Free energy of the six-state Potts antiferromagnet on the triangular lattice

The infinite triangular lattice has a site at each integer (x,y). Bonds join sites that differ by (1,0), (0,1) or (1,−1). Each site has one of the colours a, b, c, d, e, f, and δᵢⱼ is 1 for equal colours and 0 otherwise. The Boltzmann weight has a factor (1/10)^δᵢⱼ for each bond. Z sums these weights on a box of N sites with free boundaries. Bound p = lim (ln Z)/N, which is −βf per site.

Bounds are rounded outwards (lower ones down, upper ones up). Gaps and percentages come from the printed numbers.

Label sublattices by x − y mod 3, and give the states a, b, c, d, e, f independent probabilities (9/20, 1/40, 9/20, 1/40, 1/40, 1/40) on sublattice 0; (1/40, 1/40, 1/40, 9/20, 1/40, 9/20) on sublattice 1; (1/40, 9/20, 1/40, 1/40, 9/20, 1/40) on sublattice 2. By Gibbs–Bogoliubov, p is at least any state's entropy plus its mean log weight, here 1.08754 + 0.13875 ln(1/10), so p ≥ 0.7680.

Order the sites by y, then x, and write the weight as a product of one factor W per site, which depends on that site and on a few earlier ones, its shield. Summing over the last site turns its W into a number R(shield), and so on backwards, so each site multiplies Z by between min R and max R. Moving a positive factor from some sites in one W to their translates in another leaves p unchanged, and can make R more even. Site 0 is the origin, and its shield is the first k of 1, 2, … = (−1,0), (1,−1), (0,−1), (2,−1), (3,−1), (−2,0), (4,−1), (−3,0). Shield states are listed up to permuting the colours.

With nothing moved, only the sites that interact with site 0 matter.
W = (1/10)^(δ₀₁ + δ₀₂ + δ₀₃), so R(aaa) = 0.001 + 5 = 5.001, R(aab) = R(aba) = R(abb) = 0.010 + 0.100 + 4 = 4.110, R(abc) = 3×0.100 + 3 = 3.300.
Hence, rounding outwards, 3.300 ≤ e^p ≤ 5.001, and 1.193 ≤ p ≤ 1.610.

At k = 3, move factors from 2,3 to 0,1.
W = (1/10)^(δ₀₁ + δ₀₂ + δ₀₃) · (5/4)^(δ₀₁ − δ₂₃), so R(aaa) = 0.001 + 5×0.800 = 4.001, R(aab) = R(aba) = 0.013 + 0.100 + 4 = 4.113, R(abb) = 0.100 + 0.008 + 4×0.800 = 3.308, R(abc) = 0.125 + 2×0.100 + 3 = 3.325.
Hence, rounding outwards, 3.308 ≤ e^p ≤ 4.113, and 1.196 ≤ p ≤ 1.415.

At k = 4, move factors from 1,2 to 0,4; 1,3 to 0,2 and 2,3 to 0,1.
W = (1/10)^(δ₀₁ + δ₀₂ + δ₀₃) · (8/7)^(δ₀₁ + δ₀₂ + δ₀₄ − δ₁₂ − δ₁₃ − δ₂₃), so R(aaaa) = 3.351, R(aaab) = 3.446, R(aaba) = 3.601, R(aabb) = R(abaa) = R(abbb) = 3.611, R(aabc) = 3.724, R(abab) = R(abba) = 3.624, R(abac) = R(abbc) = 0.010 + 0.100 + 1 + 3×0.875 = 3.735, R(abca) = R(abcb) = 3.345, R(abcc) = 3×0.1143 + 3 ≈ 3.343, R(abcd) = 3.471.
Hence, rounding outwards, 3.342 ≤ e^p ≤ 3.735, and 1.206 ≤ p ≤ 1.318.

Next, arbitrary moved factors are optimized for each side separately, the lower one by a local search. The upper bound is then the Markov entropy decomposition, which replaces the entropy per site by that of a site given its shield. Gaps are relative to Δ = p − 0.6405, the gain over uniformly random states, which is 0.610 at the midpoint of the best bounds.
k | shield states | p ≥ | p ≤ | gap/Δ | time
3 | 5 | 1.207 | 1.414 | 34% | 0.05 s
4 | 15 | 1.214 | 1.269 | 9.0% | 0.07 s
5 | 52 | 1.214 | 1.268 | 8.9% | 0.1 s
6 | 203 | 1.2472 | 1.2568 | 1.6% | 0.2 s
7 | 876 | 1.2476 | 1.2568 | 1.5% | 0.5 s
8 | 4,111 | 1.2489 | 1.2516 | 0.44% | 4 s

Adding (−2,0) at k = 6 divides the gap by 5.6, while adding (3,−1) at k = 5 removes 1.8% of it. The Bethe approximation, 1.3042, lies 8.6% of Δ above the best upper bound. At k = 6, the upper bound is 1.610 with nothing moved, no better with one-site factors, 1.2613 with pairs, 1.2590 with triples and 1.2568 with four-site factors, as with all factors.

The local distribution that attains the k = 8 upper bound has, uncertified, ⟨δᵢⱼ⟩ = 0.027, against 0.046 in the product state. With the weight (1/10)^(δᵢⱼ) changed to w^(δᵢⱼ), the bounds on p are these.
w | product state ≥ | k = 6 ≥ | k = 6 ≤
1/20 | 0.716 | 1.203 | 1.218
1/15 | 0.731 | 1.218 | 1.231
1/10 | 0.768 | 1.2472 | 1.2568
1/8 | 0.812 | 1.2679 | 1.2759
1/6 | 0.895 | 1.3009 | 1.3069
1/4 | 1.098 | 1.3626 | 1.3658